Casimir inequalities for a spin-(½, 1, ½, 3/2) Heisenberg strip with four sites, one triangle and one pendant spin per cell

Each cell n ∈ ℤ has spins aₙ, bₙ, cₙ and dₙ of lengths ½, 1, ½ and 3/2 (ħ = 1), and

H = Σₙ [aₙ·bₙ + aₙ·cₙ + aₙ·aₙ₊₁ + bₙ·cₙ + cₙ·dₙ].

Bound the ground-state energy per cell, e, in exact rationals by adding angular momenta.

Bounds and percentage ranges are rounded outwards (lower ends down, upper ends up), but a fraction's decimal after ≈ is rounded to the nearest. The gap and percentages come from the printed bounds.

Averaged over n, let x = ⟨aₙ·bₙ⟩, y = ⟨aₙ·cₙ⟩, z = ⟨aₙ·aₙ₊₁⟩, u = ⟨bₙ·cₙ⟩ and v = ⟨cₙ·dₙ⟩, so that e = x + y + z + u + v. A block here is two groups of spins, with one coupling inside each and one between them. The pairs in a group of total length A add up to [A(A + 1) − Σs(s + 1)]/2, and groups of lengths A ≥ B have a scalar product in [−B(A + 1), AB]. A block's lowest level is a linear inequality on the means, and a linear program combines these.

Single bonds give x ≥ −1, y ≥ −3/4, z ≥ −3/4, u ≥ −1 and v ≥ −5/4, so e ≥ −1 − 3/4 − 3/4 − 1 − 5/4 = −19/4 = −4.75.

Blocks of three spins:
- With a₁ + c₁ of length 0 or 1, b₁·(a₁ + c₁) + 2 a₁·c₁ is at least 0 − 3/2 = −3/2 or −2 + 1/2 = −3/2, so x + 2y + u ≥ −3/2 (the last optimum had −7/2).
- a₁·(b₁ + a₂) ≥ −½×(3/2 + 1), so x + z ≥ −5/4 (was −7/4).
- a₂·(a₁ + a₃) ≥ −½×(1 + 1), so z ≥ −1/2 (was −3/4).
- c₁·(b₁ + d₁) ≥ −½×(5/2 + 1), so u + v ≥ −7/4 (was −9/4).
Then e = (1/2)(x + 2y + u) + (1/2)(x + z) + (1/2)z + (1/2)(u + v) + (1/2)v ≥ −3/4 − 5/8 − 1/4 − 7/8 − 5/8 = −25/8 = −3.125. An optimal point is x = −3/4, y = −1/8, z = −1/2, u = −1/2, v = −5/4.

Blocks of four spins:
- a₂·(a₁ + b₂ + a₃) ≥ −½×(2 + 1), so x + 2z ≥ −3/2 (was −7/4).
Then e = (1/2)(x + 2y + u) + (1/2)(x + 2z) + (1/2)(u + v) + (1/2)v ≥ −3/4 − 3/4 − 7/8 − 5/8 = −3. An optimal point is x = −5/6, y = −1/12, z = −1/3, u = −1/2, v = −5/4. Such blocks of five or six gain nothing in x, y, z, u and v alone.

Bring in the uncoupled p = ⟨bₙ·dₙ⟩ and q = ⟨aₙ·dₙ⟩, which must cancel in the end:
- With a₁ + b₁ + d₁ of length 0, 1, 2 or 3, 4 c₁·(a₁ + b₁ + d₁) + a₁·b₁ + a₁·d₁ + b₁·d₁ is at least 0 − 13/4 = −13/4, −4 − 9/4 = −25/4, −6 − 1/4 = −25/4 or −8 + 11/4 = −21/4, so x + 4y + 4u + 4v + p + q ≥ −25/4.
- With a₁ + b₁ of length ½ or 3/2, −d₁·(a₁ + b₁) + a₁·b₁ is at least −3/4 − 1 = −7/4 or −9/4 + 1/2 = −7/4, so x − p − q ≥ −7/4.
Then e = (1/4)(x + 4y + 4u + 4v + p + q) + (1/2)(x + 2z) + (1/4)(x − p − q) ≥ −25/16 − 3/4 − 7/16 = −11/4 = −2.75. An optimal point is x = −1, y = 1/4, z = −1/4, u = −1, v = −3/4, p = 3/2, q = −3/4.

All two-group blocks of up to six among nine consecutive spins (ordered a₁, b₁, c₁, d₁, a₂, …), with 26 unknowns, stay at −11/4. The uncoupled p and q were picked with hindsight, by trying subsets of the means in this program's certificate.

From above, take products of blocks in which two groups at full length are coupled to their least total spin. The projection theorem gives the moments, and a bond between blocks has their product. Periods of 1 and 2 cells were searched.
- Single spins, repeated every two cells: point a₁, c₁, b₂, d₂ up and b₁, d₁, a₂, c₂ down. Then x = −1/2, y = 1/4, z = −1/4, u = −1/2 and v = −3/4, so e ≤ −7/4 = −1.75.
- Pairs, repeated every two cells: couple b₁ with a₁ to total spin ½, pointing up, so that ⟨a₁·b₁⟩ = −1, ⟨bᶻ₁⟩ = 2/3 and ⟨aᶻ₁⟩ = −1/6; likewise b₂ with a₂, pointing down; couple d₁ with c₁ to total spin 1, pointing up, so that ⟨c₁·d₁⟩ = −5/4, ⟨dᶻ₁⟩ = 5/4 and ⟨cᶻ₁⟩ = −1/4; likewise d₂ with c₂, pointing down. Then x = −1, y = 1/24, z = −1/36, u = −1/6 and v = −5/4, so e ≤ −173/72 ≈ −2.4028.
- Up to five spins: nothing lower was found.

Numerically, locally translation-invariant density matrices on 9 spins certify e ≥ −2.667 (3 s for the best cluster tried), and a matrix-product state of bond dimension 32 certifies e ≤ −2.641 (2 s). The gap between the rational bounds −11/4 and −173/72 is 0.347, about 13% of |e| ≈ 2.641. By the numerical bounds, the rational lower bound's own error is 23 to 32% of that gap.

The matrix-product state has x = −0.853, y = 0.139, z = −0.253, u = −0.547, v = −1.128, p = 1.223 and q = −0.385 (uncertified). Its excess over −11/4 is the sum of each inequality's slack times its multiplier:

inequality | slack | multiplier | product
x + 4y + 4u + 4v + p + q ≥ −25/4 | 0.091 | 1/4 | 0.023
x + 2z ≥ −3/2 | 0.141 | 1/2 | 0.071
x − p − q ≥ −7/4 | 0.059 | 1/4 | 0.015

These products, from the rounded means, add up to 0.109.

With coupling J on the v bonds, e = x + y + z + u + Jv. Leaving out the uncoupled pairs, the inequalities above give:

J | optimal x, y, z, u, v | e ≥
0 to 1/2 | −1, 1/4, −1/4, −1, −3/4 | −2 − (3/4)J
1/2 to 4 | −1/2, −1/4, −1/2, −1/2, −5/4 | −7/4 − (5/4)J